Closed-form bounds for a C₂₂H₁₆ hydrocarbon with four hexagons in the Hubbard model

The molecule is C₂₂H₁₆, with the SMILES C=Cc1cccc2ccc3ccc4cccc(C=C)c4c3c12. Its 22 carbons, numbered in that order, have one π orbital each, and the 25 bonds are 1–2–…–19, 20–21–22, 3–22, 7–22, 10–21, 13–20 and 17–20. The Hamiltonian is H = −t Σ hᵢⱼ + U Σ nᵢ↑nᵢ↓, where hᵢⱼ = Σσ (c†ᵢσ cⱼσ + h.c.) hops along a bond. Here t = 1 and U = 4, so energies are in units of t.

We bracket E₀, the lowest energy of this finite lattice model with 22 π electrons, from the bond graph and its spectrum. Working figures are rounded, while bounds come from interval arithmetic.

Bounds are rounded outwards (lower ones down, upper ones up), and working figures to the nearest. Gaps and percentages come from the printed bounds.

The graph is bipartite, with the 11 atoms 1, 3, 5, 7, 9, 11, 13, 15, 17, 19 and 21 on one sublattice and 11 on the other, so by Lieb's theorem the ground state has spin 0. Its adjacency matrix A has no zero eigenvalues, and the eigenvalues are ±x, where y = x² solves y¹¹ − 25y¹⁰ + 264y⁹ − … − 64 = 0. So x = 2.5476, 2.2216, 1.8705, 1.6180, 1.5237, 1.2399, 1.2187, 1, 0.7261, 0.6180 and 0.4521. Dropping the repulsion gives E₀ ≥ −2Σx ≥ −30.073.

Langer and Mattis's bound splits H − 22 by spin, into two copies of Tσ + Σsᵢ(nᵢσ − ½), where Tσ is one spin's hopping and sᵢ = 2nᵢ,−σ − 1 = ±1 is conserved. With s the diagonal matrix of those signs, each is at least −½tr√(A² + 1 − (As + sA)). Changing sign on one sublattice reverses only the last term, so by concavity it can be dropped:
E₀ ≥ 22 − tr√(A² + 1) ≈ 22 − 2(2.7368 + 2.4363 + 2.1210 + 1.9021 + 1.8225 + 1.5929 + 1.5765 + 1.4142 + 1.2358 + 1.1756 + 1.0974) = −16.2222, and the certified bound is E₀ ≥ −16.223.

Counting closed walks avoids the eigenvalues. From tr A² = 50, Jensen's inequality gives E₀ ≥ 22 − 22√(25/11 + 1) ≥ −17.800. The graph has 25 bonds, 36 two-bond paths, 54 three-bond paths, eight three-armed stars and four 6-cycles, so tr A⁴ = 2×25 + 4×36 = 194 and tr A⁶ = 2×25 + 12×36 + 6×54 + 12×8 + 12×4 = 950. The Gauss rule with these moments of y = x² has nodes at the roots of 221y² − 1400y + 1233, 1.057 and 5.278, with weights 15.664 and 6.336. It can only overestimate √(y + 1), whose fourth derivative is negative, so E₀ ≥ −16.342, which recovers 92% of the 1.577 that Jensen lost.

For upper bounds, let the two spins fill the negative levels of −A with opposite staggered potentials ±Δ. At Δ = 1.5, with ω = √(x² + Δ²), each eigenvalue ±x contributes −x²/ω to the hopping energy and Δ/ω to the total staggered moment.

x | eigenvalues | ω | x²/ω | Δ/ω
2.5476 | 2 | 2.9564 | 2.1953 | 0.5074
2.2216 | 2 | 2.6806 | 1.8412 | 0.5596
1.8705 | 2 | 2.3977 | 1.4592 | 0.6256
1.6180 | 2 | 2.2063 | 1.1866 | 0.6799
1.5237 | 2 | 2.1381 | 1.0859 | 0.7016
1.2399 | 2 | 1.9461 | 0.7900 | 0.7708
1.2187 | 2 | 1.9327 | 0.7685 | 0.7761
1.0000 | 2 | 1.8028 | 0.5547 | 0.8320
0.7261 | 2 | 1.6665 | 0.3164 | 0.9001
0.6180 | 2 | 1.6223 | 0.2354 | 0.9246
0.4521 | 2 | 1.5667 | 0.1305 | 0.9574

The hopping energy is −21.1274, and the moment per atom is m = 0.74865. Each atom's double occupancy is (1 − mᵢ²)/4, and uneven moments only lower the total, so this spin-density wave's repulsion is at most 22(1 − m²) ≈ 9.6695, and E₀ ≤ −11.457. A self-consistent unrestricted determinant reaches −11.515, with |n↑ − n↓| = 0.87 (1, 19), 0.77 (2, 4, 6, 8, 9, 11, 12, 14, 16, 18), 0.76 (5, 15), 0.68 (3, 17, 20, 21, 22) and 0.67 (7, 10, 13) on the atoms in brackets.

The free determinant Φ can also be mixed with Σ(nᵢ↑ − ½)(nᵢ↓ − ½)Φ. Φ's bond orders pᵢⱼ = (sign A)ᵢⱼ are 0.902 (1–2), 0.421 (2–3), 0.643 (3–4), 0.527 (3–22), 0.634 (4–5), 0.700 (5–6), 0.566 (6–7), 0.519 (7–8), 0.540 (7–22), 0.760 (8–9), 0.525 (9–10), 0.566 (10–21) and 0.499 (20–21) up to symmetry. Before rounding, they have Σp⁴ = 4.3302 over all pairs and Σp³ = 6.1880 over bonds. By Wick's theorem the new state has norm² v = (22 + 2×4.3302)/16 = 1.9163, and lies (30.0724 + 2×6.1880)/(4v) = 5.5378 above Φ. This two-state mixture has about −8.0724 + 2.7689 − √(2.7689² + 16v), and gives E₀ ≤ −11.494.

A product of singlets puts the six-electron ground state on the hexagons {3, 4, 5, 6, 7, 22} and {10, 11, 12, 13, 20, 21} (at most −3.6687 each) and the two-electron one on 1–2, 8–9, 14–15, 16–17 and 18–19 (2 − √8 = −0.8284 each). The other eight bonds average to zero, so E₀ ≤ −11.479.

With the unrestricted determinant, −16.223 ≤ E₀ ≤ −11.515, a gap of 41% of that state's binding energy from separate atoms. Redoing the closed-form constructions at other U, with Δ retuned (to 0, the free determinant, for U ≤ 2), gives:

U | E₀ ≥ | ≤ spin-density wave | ≤ two-state mixture | ≤ product of singlets | gap to the best of these
0.5 | −27.485 | −27.322 | −27.407 | −23.378 | 0.28%
1 | −25.210 | −24.572 | −24.898 | −21.009 | 1.3%
2 | −21.459 | −19.072 | −20.218 | −16.999 | 6.1%
8 | −10.513 | −6.100 | 5.282 | −6.456 | 63%
16 | −5.920 | −3.105 | 38.376 | −3.351 | 77%